Checking a proposed bound for a cluster–Ising model on a graph of five sites and seven bonds

Each site has a spin ½ with Pauli matrices X, Y, Z, and a string is a product of these. A bound on the lowest eigenvalue E₀ is claimed by adding the numbered lines. Is the proof sound, and is the claim true?
  (a) H = −2X₁Z₂Z₃Z₄ − 2Z₁X₂Z₃Z₄ − 2Z₁Z₂X₃Z₄ − 2Z₁Z₂Z₃X₄Z₅ − Z₄X₅ − 2X₁X₂ − 2X₁X₃ − X₁X₄ − 2X₂X₃ − X₂X₄ − X₃X₄ − X₄X₅
    (1) −2X₁X₂ − 2Z₁X₂Z₃Z₄ ≥ −2√2, as these anticommute
    (2) −2X₁X₃ − 2X₁Z₂Z₃Z₄ ≥ −2√2, as these anticommute
    (3) −2X₂X₃ − 2Z₁Z₂X₃Z₄ ≥ −2√2, as these anticommute
    (4) −X₁X₄ ≥ −1
    (5) −X₂X₄ ≥ −1
    (6) −X₃X₄ − 2Z₁Z₂Z₃X₄Z₅ ≥ −√5, as these anticommute
    (7) −X₄X₅ − Z₄X₅ ≥ −√2, as these anticommute
    Claim: E₀ ≥ −2 − 7√2 − √5
  (b) H = −3X₁Z₂Z₃Z₄ − 3Z₁X₂Z₃Z₄ − 3Z₁Z₂X₃Z₄ − 2Z₁Z₂Z₃X₄Z₅ − 3Z₄X₅ + Z₁Z₂ + Z₁Z₃ + Z₁Z₄ + Z₂Z₃ + Z₂Z₄ + Z₃Z₄ + Z₄Z₅
    (1) Z₂Z₃ + Z₂Z₄ + Z₃Z₄ ≥ −1, as the strings commute, and their product keeps the three terms from all being negative
    (2) Z₁Z₂ − 3Z₁X₂Z₃Z₄ ≥ −√10, as these anticommute
    (3) Z₁Z₃ − 3Z₁Z₂X₃Z₄ ≥ −√10, as these anticommute
    (4) Z₁Z₄ − 3X₁Z₂Z₃Z₄ ≥ −√10, as these anticommute
    (5) −3Z₄X₅ + Z₄Z₅ ≥ −√10, as these anticommute
    (6) −2Z₁Z₂Z₃X₄Z₅ ≥ −2
    Claim: E₀ ≥ −3 − 4√10
  (c) H = −2X₁Z₂Z₃Z₄ − 2Z₁X₂Z₃Z₄ − 2Z₁Z₂X₃Z₄ − 2Z₁Z₂Z₃X₄Z₅ − 2Z₄X₅ + 2X₁X₂ + 2X₁X₃ + 2X₁X₄ + 2X₂X₃ + 2X₂X₄ + 2X₃X₄ + 3X₄X₅
    (1) 2X₁X₂ + 2X₁X₄ + 2X₂X₄ ≥ −2, as one term is frustrated
    (2) 2X₁X₃ − 2Z₁Z₂X₃Z₄ ≥ −2√2, as these anticommute
    (3) 2X₂X₃ − 2Z₁X₂Z₃Z₄ ≥ −2√2, as these anticommute
    (4) 2X₃X₄ − 2Z₄X₅ ≥ −2√2, as these anticommute
    (5) −2X₁Z₂Z₃Z₄ ≥ −2
    (6) 3X₄X₅ − 2Z₁Z₂Z₃X₄Z₅ ≥ −√13, as these anticommute
    Claim: E₀ ≥ −4 − 6√2 − √13

Proved bounds are rounded outwards (lower ones down, upper ones up). Percentages come from the rounded numbers as printed.

(a) Line by line:
(1) (−2X₁X₂ − 2Z₁X₂Z₃Z₄)² = 8, so the minimum is −2√2.
(2) (−2X₁X₃ − 2X₁Z₂Z₃Z₄)² = 8, so the minimum is −2√2.
(3) (−2X₂X₃ − 2Z₁Z₂X₃Z₄)² = 8, so the minimum is −2√2.
(4) (−X₁X₄)² = 1, so the minimum is −1.
(5) (−X₂X₄)² = 1, so the minimum is −1.
(6) (−X₃X₄ − 2Z₁Z₂Z₃X₄Z₅)² = 5, so the minimum is −√5.
(7) (−X₄X₅ − Z₄X₅)² = 2, so the minimum is −√2.
The left sides add up to H. So the proof is sound, and E₀ ≥ −2 − 7√2 − √5 ≥ −14.1356.

For an upper bound, start from the uniform mixture with X₁X₂ = X₁X₃ = X₂X₄ = X₄X₅ = 1. With c = cos θ and s = sin θ, U = exp(iθG/2) has U†PU = cP + i·sPG if P anticommutes with G. Apply U in turn for
  G = Z₁Z₂Z₃Y₅, c₁ = 15/17, s₁ = 8/17
  G = Z₂Y₃Z₄, c₂ = 24/25, s₂ = 7/25
  G = Y₁Z₂Z₄, c₃ = 24/25, s₃ = 7/25
  G = Y₁Z₃Z₄, c₄ = 24/25, s₄ = 7/25
Only products of the fixed strings have nonzero means in the starting state, so ⟨X₁Z₂Z₃Z₄⟩ = s₂c₃c₄ = 4032/15625, ⟨Z₁X₂Z₃Z₄⟩ = c₂s₄ = 168/625, ⟨Z₁Z₂X₃Z₄⟩ = c₂s₃ = 168/625, ⟨Z₁Z₂Z₃X₄Z₅⟩ = s₁ = 8/17, ⟨Z₄X₅⟩ = 0, ⟨X₁X₂⟩ = c₂c₄ = 576/625, ⟨X₁X₃⟩ = c₂c₃ = 576/625, ⟨X₁X₄⟩ = c₁c₂ = 72/85, ⟨X₂X₃⟩ = c₃c₄ = 576/625, ⟨X₂X₄⟩ = c₁c₄ = 72/85, ⟨X₃X₄⟩ = c₁c₃ = 72/85, ⟨X₄X₅⟩ = c₁c₂c₃c₄ = 41472/53125. This gives ⟨H⟩ = −2·(4032/15625) − 2·(168/625) − 2·(168/625) − 2·(8/17) − 2·(576/625) − 2·(576/625) − 72/85 − 2·(576/625) − 72/85 − 72/85 − 41472/53125 ≤ −11.3838.

Hence −14.1356 ≤ E₀ ≤ −11.3838, a gap of 24% of the trial energy's depth below the spectrum's mean (at 0). Numerically (uncertified) E₀ ≈ −11.8344, so the lower bound has 84% of the slack.

(b) Line by line:
(1) (Z₂Z₃)(Z₂Z₄) = Z₃Z₄, so when the first two terms are negative the third is positive. The cheapest term to give up leaves −1.
(2) (Z₁Z₂ − 3Z₁X₂Z₃Z₄)² = 10, so the minimum is −√10.
(3) (Z₁Z₃ − 3Z₁Z₂X₃Z₄)² = 10, so the minimum is −√10.
(4) (Z₁Z₄ − 3X₁Z₂Z₃Z₄)² = 10, so the minimum is −√10.
(5) (−3Z₄X₅ + Z₄Z₅)² = 10, so the minimum is −√10.
(6) (−2Z₁Z₂Z₃X₄Z₅)² = 4, so the minimum is −2.
The left sides add up to H. So the proof is sound, and E₀ ≥ −3 − 4√10 ≥ −15.6492.

For an upper bound, take the state with Z₁Z₂X₃Z₄ = Z₁X₂Z₃Z₄ = X₁Z₂Z₃Z₄ = Z₄X₅ = Z₁Z₂Z₃X₄Z₅ = 1. Only products of the fixed strings have nonzero means, so ⟨Z₁Z₂⟩ = ⟨Z₁Z₃⟩ = ⟨Z₁Z₄⟩ = ⟨Z₂Z₃⟩ = ⟨Z₂Z₄⟩ = ⟨Z₃Z₄⟩ = ⟨Z₄Z₅⟩ = 0. This gives ⟨H⟩ = −3 − 3 − 3 − 2 − 3 = −14.

Hence −15.6492 ≤ E₀ ≤ −14, a gap of 12% of the trial energy's depth below the spectrum's mean (at 0). Numerically E₀ ≈ −14.4998, so the lower bound has 70% of the slack.

(c) Line by line:
(1) (X₁X₂)(X₁X₄) = X₂X₄, so when the first two terms are negative the third is positive. The cheapest term to give up leaves −2.
(2) (2X₁X₃ − 2Z₁Z₂X₃Z₄)² = 8, so the minimum is −2√2.
(3) (2X₂X₃ − 2Z₁X₂Z₃Z₄)² = 8, so the minimum is −2√2.
(4) (2X₃X₄ − 2Z₄X₅)² = 8, so the minimum is −2√2.
(5) (−2X₁Z₂Z₃Z₄)² = 4, so the minimum is −2.
(6) (3X₄X₅ − 2Z₁Z₂Z₃X₄Z₅)² = 13, so the minimum is −√13.
The left sides add up to H. So the proof is sound, and E₀ ≥ −4 − 6√2 − √13 ≥ −16.0909.

For an upper bound, start from the state with Z₁Z₂X₃Z₄ = Z₁X₂Z₃Z₄ = X₁Z₂Z₃Z₄ = Z₄X₅ = Z₁Z₂Z₃X₄Z₅ = 1. Apply U in turn for
  G = Y₂Z₃Z₄, c₁ = 15/17, s₁ = 8/17
  G = Z₁Z₂Y₄, c₂ = 15/17, s₂ = 8/17
  G = X₁Z₂Z₃Y₄X₅, c₃ = 24/25, s₃ = 7/25
Then ⟨X₁Z₂Z₃Z₄⟩ = ⟨Z₁X₂Z₃Z₄⟩ = c₁c₃ − s₁s₂s₃ = 5672/7225, ⟨Z₁Z₂X₃Z₄⟩ = ⟨Z₁Z₂Z₃X₄Z₅⟩ = ⟨Z₄X₅⟩ = c₂c₃ = 72/85, ⟨X₁X₂⟩ = −s₁c₃ − c₁s₂s₃ = −4104/7225, ⟨X₁X₃⟩ = ⟨X₁X₄⟩ = ⟨X₂X₃⟩ = ⟨X₂X₄⟩ = 0, ⟨X₃X₄⟩ = −s₂ = −8/17, ⟨X₄X₅⟩ = −s₁s₂c₃ − c₁s₃ = −3321/7225. This gives ⟨H⟩ = −2·(5672/7225) − 2·(5672/7225) − 2·(72/85) − 2·(72/85) − 2·(72/85) + 2·(−4104/7225) + 2·(−8/17) + 3·(−3321/7225) ≤ −11.6787.

Hence −16.0909 ≤ E₀ ≤ −11.6787, a gap of 38% of the trial energy's depth below the spectrum's mean (at 0). Numerically E₀ ≈ −12.3333, so the lower bound has 85% of the slack.